Two strictly correlated electrons in a triple dot

In the continuous plane, the density ρ is a sum of normalized Gaussians ∝ exp(−a|r − R|²) with centres R on the z axis: weight 0.25 with a = 1 at z = 0, weight 1.5 with a = 0.5 at z = 3 and weight 0.25 with a = 2 at z = 7. At distance d the two electrons repel with 1/d. V is the least mean repulsion of any plan, a joint distribution of their positions with density ρ.

Bounds on V are rounded outwards (lower ones down, upper ones up). Percentages come from the printed numbers.

Let s be the distance from the z axis. Each electron has ⟨z⟩ = 3.125, a variance of 3.95 in z, and ⟨s²⟩ = 0.844. The mean d² is at most about 4(3.95 + 0.844), which would need a fixed centre of mass. As 1/d is falling and convex in d², V ≥ 0.228, which misses by 20% of V (in percentages, the best upper bound below stands for V). Independent electrons would repel by 0.670 (uncertified).

Putting them on opposite sides of the axis keeps ρ and maximizes d² = (z − z′)² + (s + s′)², which leaves a transport problem in the half-plane of (z, s). On a mesh, a plan that pairs cells gives an upper bound. A bilinear Kantorovich potential with u(r) + u(r′) ≤ 1/d everywhere gives V ≥ ∫ρu. Both allow for the curvature of 1/d, at most 2/d³, inside the cells, and for the density beyond the mesh.
cells | V ≥ | V ≤ | gap/V | time
18×6 | 0.257 | 0.290 | 12% | 0.2 s
30×10 | 0.2784 | 0.2860 | 2.7% | 0.5 s
48×16 | 0.28267 | 0.28490 | 0.78% | 3 s
72×24 | 0.28368 | 0.28455 | 0.31% | 27 s
108×36 | 0.28404 | 0.28441 | 0.13% | 270 s

Moving the dots, with their shapes fixed (72×24 cells):
centres | V ≥ | V ≤
0, 0.75, 1.75 | 0.4108 | 0.4125
0, 1.5, 3.5 | 0.3562 | 0.3575
0, 4.5, 10.5 | 0.2466 | 0.2475

The rest is uncertified, from the finest mesh. For an electron at a given z, the table has the density per unit length, the mean number to its left, its partner's mean position and distance, u on and off the axis, and half the Hartree potential on the axis, which an independent partner would give. Only the potentials' slopes are comparable.
z | per length | number to the left | partner's z | distance | u, s = 0 | u, s = 0.7 | ½v_H
0 | 0.15 | 0.13 | 3.5 | 3.7 | 0.039 | 0.031 | 0.51
1 | 0.13 | 0.26 | 3.9 | 3.2 | 0.123 | 0.110 | 0.60
2 | 0.37 | 0.49 | 4.7 | 3.3 | 0.220 | 0.203 | 0.84
3 | 0.60 | 1.00 | 5.0 | 3.9 | 0.270 | 0.256 | 1.01
4 | 0.36 | 1.51 | 1.4 | 3.2 | 0.207 | 0.191 | 0.82
5 | 0.08 | 1.72 | 2.0 | 3.3 | 0.107 | 0.096 | 0.53
6 | 0.03 | 1.75 | 2.1 | 4.0 | 0.030 | 0.023 | 0.44
7 | 0.20 | 1.87 | 2.6 | 4.5 | −0.024 | −0.029 | 0.53

The plan has a correlation coefficient of −0.32 along the axis and −0.81 across it. Its mean d² is 13.5, against the limit of 19.2, and d has mean 3.62 and spread 0.63. With 0.35 electrons below z = 1.5, both lie on one side of it with probability 0.65; the least possible is 0.65, and independence gives 0.71.